Certified bond orders and charges of cyclopentadienone in the Hubbard model

The molecule is C₅H₄O, with the SMILES O=C1C=CC=C1. Its six heavy atoms, numbered in that order, have one π orbital each, and the six bonds are 1–2–3–4–5–6 and 2–6. The Hamiltonian is H = −t Σ hᵢⱼ + Σ εᵢnᵢ + U Σ nᵢ↑nᵢ↓, where hᵢⱼ = Σσ (c†ᵢσ cⱼσ + h.c.) hops along a bond. Here t = 1 and U = 2, so energies are in units of t. The site energy εᵢ is −1 on oxygen 1, and 0 elsewhere.

Consider the lowest state of this finite lattice model with six π electrons and total spin S = Sᶻ = 0, or the equal mixture if there are several. We bound its expectation values of 11 local operators X, such as h₁₂, n₁, n₂↑n₂↓ and S₃·S₄. A bond's order is ⟨hᵢⱼ⟩/2.

Bounds are rounded outwards (lower ones down, upper ones up). Ratios and percentages come from the printed numbers.

The Hückel levels are −2.228, −1.360, −0.618, −0.186, 1.618 and 1.775, so six free electrons close a shell below a gap of 0.432. Atom by atom, the frontier orbitals are (0, 0, 0.60, 0.37, −0.37, −0.60) at −0.618 and (0.55, −0.45, −0.32, 0.39, 0.39, −0.32) at −0.186. A Lanczos vector of spin 0 over 400 determinants shows that the lowest singlet has ⟨H⟩ ≤ −5.8950, against −5.4238 for the best determinant found, a correlation energy of 0.4712. So that singlet's ⟨X⟩ lies between the least and greatest values over all moments that obey its ceiling on ⟨H⟩, make ⟨A†B⟩ a positive semidefinite matrix, and have ⟨A†Z⟩ = 0 for Z = Σnᵢ − 6 and the total Sᶻ and S⁺. They are also invariant under spin rotations and the symmetry (3↔6, 4↔5). A and B run over 1, cᵢσ, nᵢ, nᵢ↑nᵢ↓, cᵢ↑cᵢ↓ and the spins Sᵢ and the families below, together with adjoints, spin-rotated images and i ↔ j.

level | added | moments | ⟨H⟩ ≥ | room under the ceiling | room/correlation energy | seconds for all X
1 | nᵢ↓cᵢ↑ on the 6 atoms | 94 | −6.2592 | 0.3642 | 77% | 2.1
2 | Sᶻᵢcⱼ↑ + S⁻ᵢcⱼ↓ on the 6 bonds; Sᶻᵢcₖ↑ + S⁻ᵢcₖ↓ on the 7 pairs i, k two bonds apart | 299 | −5.9450 | 0.0500 | 11% | 7.0
3 | nᵢcⱼ↑ on the 6 bonds; c†ⱼ↓cᵢ↑cᵢ↓ on the 6 bonds; c†ᵢσ cⱼσ′ and cᵢσ cⱼσ′ on the 6 bonds | 650 | −5.9179 | 0.0229 | 4.9% | 29
4 | stationarity conditions, ⟨[H, A†B]⟩ = 0, true of any eigenstate, for A and B of the form cᵢ↑ or nᵢ↓cᵢ↑ | 650 | −5.9153 | 0.0203 | 4.3% | 28

Each end of each interval on ⟨X⟩ has its own verified certificate.

X | free electrons | level 1 | level 2 | level 3 | level 4 | symmetry-averaged trial state
h₁₂ | 1.617 | [0.54, 1.86] | [1.25, 1.72] | [1.362, 1.671] | [1.450, 1.590] | 1.563
h₂₃ | 0.688 | [0.35, 1.25] | [0.53, 0.91] | [0.581, 0.833] | [0.652, 0.763] | 0.679
h₃₄ | 1.703 | [0.65, 1.79] | [1.24, 1.67] | [1.349, 1.634] | [1.411, 1.585] | 1.555
h₄₅ | 0.731 | [0.16, 1.71] | [0.48, 1.11] | [0.560, 0.990] | [0.668, 0.892] | 0.730
h₁₂ − h₂₃ | 0.929 | [−0.61, 1.45] | [0.37, 1.15] | [0.552, 1.067] | [0.691, 0.937] | 0.884
n₁ | 1.284 | [0.75, 1.66] | [0.97, 1.31] | [1.020, 1.238] | [1.102, 1.160] | 1.123
n₂ | 0.716 | [0.54, 1.32] | [0.72, 1.01] | [0.764, 0.952] | [0.840, 0.882] | 0.850
n₁↑n₁↓ | 0.412 | [0.00, 0.66] | [0.11, 0.36] | [0.142, 0.303] | [0.195, 0.244] | 0.217
n₂↑n₂↓ | 0.128 | [0.00, 0.41] | [0.059, 0.193] | [0.0754, 0.1653] | [0.1082, 0.1324] | 0.1139
S₂·S₃ | −0.044 | [−0.64, 0.63] | [−0.152, −0.018] | [−0.121, −0.034] | [−0.106, −0.042] | −0.063
S₃·S₄ | −0.272 | [−0.66, 0.66] | [−0.470, −0.298] | [−0.447, −0.336] | [−0.415, −0.360] | −0.401

Level 2 proves that bond 1–2 has a higher order than 2–3 and that the interaction lowers ⟨S₃·S₄⟩. Level 3 proves that atom 1 has a negative π charge and that atom 2 has a positive π charge. No level proves that the interaction lowers ⟨n₂↑n₂↓⟩, as in the trial state. Subtracting level 4's intervals of h₁₂ and h₂₃ would give [0.687, 0.938], 1.02 times as wide as bounding the difference itself. Stationarity narrows the intervals by 26% for S₂·S₃ up to 78% for n₂.

A worse trial state raises the ceiling. At level 3 the interval for h₂₃ then grows like this:

ceiling raised by | room | interval | width/√room
0 | 0.0229 | [0.581, 0.833] | 1.7
0.02 | 0.0429 | [0.535, 0.879] | 1.7
0.07 | 0.0929 | [0.454, 0.958] | 1.7
0.3 | 0.3229 | [0.235, 1.157] | 1.6

From the first row to the third, the width goes as the room to the power 0.49, near the ½ expected if the least energy at fixed ⟨X⟩ is quadratic in ⟨X⟩.